A four-state model of the occupation of 10a₁ in H₃CCu, bounded by hand

H₃CCu has C–Cu in that order along the threefold axis z, and one H in the yz plane. It has C–H = 1.10 Å, C–Cu = 1.90 Å and ∠HCCu = 109°. Take the Coulomb Hamiltonian Ĥ of 8 electrons (30 more are frozen) in 8 orbitals: 8a₁² 5e⁴ 9a₁² of Hartree–Fock (RHF) in def2-TZVP, and the span of their 4 most occupied MP2 natural virtuals. A is the occupation of 10a₁, the number of electrons in that orbital.

Keep only the RHF determinant Φ and the normalized parts 9a₁² → 10a₁² of ĤΦ, 8a₁ 5e → 10a₁ 6e of ĤΦ and 5e² → 6e² of ĤΦ. In that order, rounding defines a finite model. With rows separated by semicolons, the energy above Φ's, in 0.01 Eh, is
H = [0, 9, 14, 15; 9, 75, 0, 0; 14, 0, 188, 16; 15, 0, 16, 247],
and A = 0.1B, with
B = [0, 0, 0, 0; 0, 20, 0, 0; 0, 0, 10, 0; 0, 0, 0, 0].
Enclose ⟨B⟩ in the lowest eigenvector ψ of H, whose eigenvalue is E₀. Bounds are rounded outwards.

The bounds on s² and 2sΔ, and the second proof's energy U, are rounded up before they are used. Widths and the percentage come from the printed numbers.

Without its first row and column, H has Gershgorin discs that start at 75, 188 − 16 = 172 and 247 − 16 = 231. By interlacing, its second eigenvalue is at least β = 75. The discs of B give 0 ≤ B ≤ 20. A trial vector with mean energy U and variance σ² is within an angle of ψ whose sine s obeys s² ≤ σ²/(σ² + (β − U)²). If B has mean b and variance Δ² in it, splitting ψ along and across it gives b − 2sΔ − s²(b − 0) ≤ ⟨B⟩ ≤ b + 2sΔ + s²(20 − b).

Φ itself has U = b = 0, σ² = 9² + 14² + 15² = 502 and Δ² = 0. So s² ≤ 502/(502 + 75²) ≈ 0.0820, 2sΔ ≤ 0, and ⟨B⟩ lies in [0.0, 1.7].

First-order perturbation theory gives (1, −9/75, −14/188, −15/247), and 20 times that rounds to v = (20, −2, −1, −1). Then v·v = 406, Hv = (−47, 30, 76, 37) and Bv = (0, −40, −10, 0), so U = −1113/406 ≈ −2.7414, σ² = 10254/406 − U² ≈ 17.741, b = 90/406 ≈ 0.222 and Δ² = 1700/406 − b² ≈ 4.138. So s² ≤ 17.741/(17.741 + 77.741²) ≈ 0.00293, 2sΔ ≤ 0.221, and ⟨B⟩ lies in [0.00, 0.51].

Correcting each entry but the first by its residual over H_ii − U gives (20, −2 − 24.5/77.7, −1 − 73.3/190.7, −1 − 34.3/249.7), and 5 times that rounds to v = (100, −12, −7, −6). Then v·v = 10229, Hv = (−296, 0, −12, −94) and Bv = (0, −240, −70, 0), so U = −28952/10229 ≈ −2.83038, σ² = 96596/10229 − U² ≈ 1.4323, b = 3370/10229 ≈ 0.329 and Δ² = 62500/10229 − b² ≈ 6.002. So s² ≤ 1.4323/(1.4323 + 77.83²) ≈ 0.000237, 2sΔ ≤ 0.0755, and ⟨B⟩ lies in [0.25, 0.41].

A second proof needs no gap. If H + λB − L is positive, its mean in ψ gives λ⟨B⟩ ≥ L − E₀ ≥ L − U, with U = −2.8303 from the last v. Each L is just under the lowest eigenvalue of H + λB, found numerically, at the best of 12 round λ of each sign. For λ = 0.5 and L = −2.6981 that matrix is [2.6981, 9, 14, 15; 9, 87.6981, 0, 0; 14, 0, 195.6981, 16; 15, 0, 16, 249.6981]. Eliminating from the last row up, exactly but shown rounded, leaves [1.79701, 9, 13.03884; 9, 87.6981, 0; 13.03884, 0, 194.67286], then [0.92369, 9; 9, 87.6981], and finally 0.92369 − 9²/87.6981 ≈ 7×10⁻⁵. All pivots are positive, so ⟨B⟩ ≥ (−2.6981 + 2.8303)/0.5 = 0.2644.

For λ = −0.2 and L = −2.9015 that matrix is [2.9015, 9, 14, 15; 9, 73.9015, 0, 0; 14, 0, 188.9015, 16; 15, 0, 16, 249.9015]. Eliminating from the last row up, exactly but shown rounded, leaves [2.00115, 9, 13.03962; 9, 73.9015, 0; 13.03962, 0, 187.8771], then [1.09613, 9; 9, 73.9015], and finally 1.09613 − 9²/73.9015 ≈ 8×10⁻⁵. All pivots are positive, so ⟨B⟩ ≤ (−2.9015 + 2.8303)/(−0.2) = 0.356.

The second proof's interval is 1.7 times narrower than the first proof's best. Together they put ⟨B⟩ in [0.2644, 0.356], and this model's ⟨A⟩ in [0.02644, 0.0356]. Diagonalization (uncertified) gives E₀ = −2.8370, a second eigenvalue of 76.0 against β = 75, and ⟨B⟩ = 0.308, of whose size the width is 30%. With all ¹A′ states of these orbitals, ⟨A⟩ would be 0.04; the bounds cover neither the truncation nor the rounding.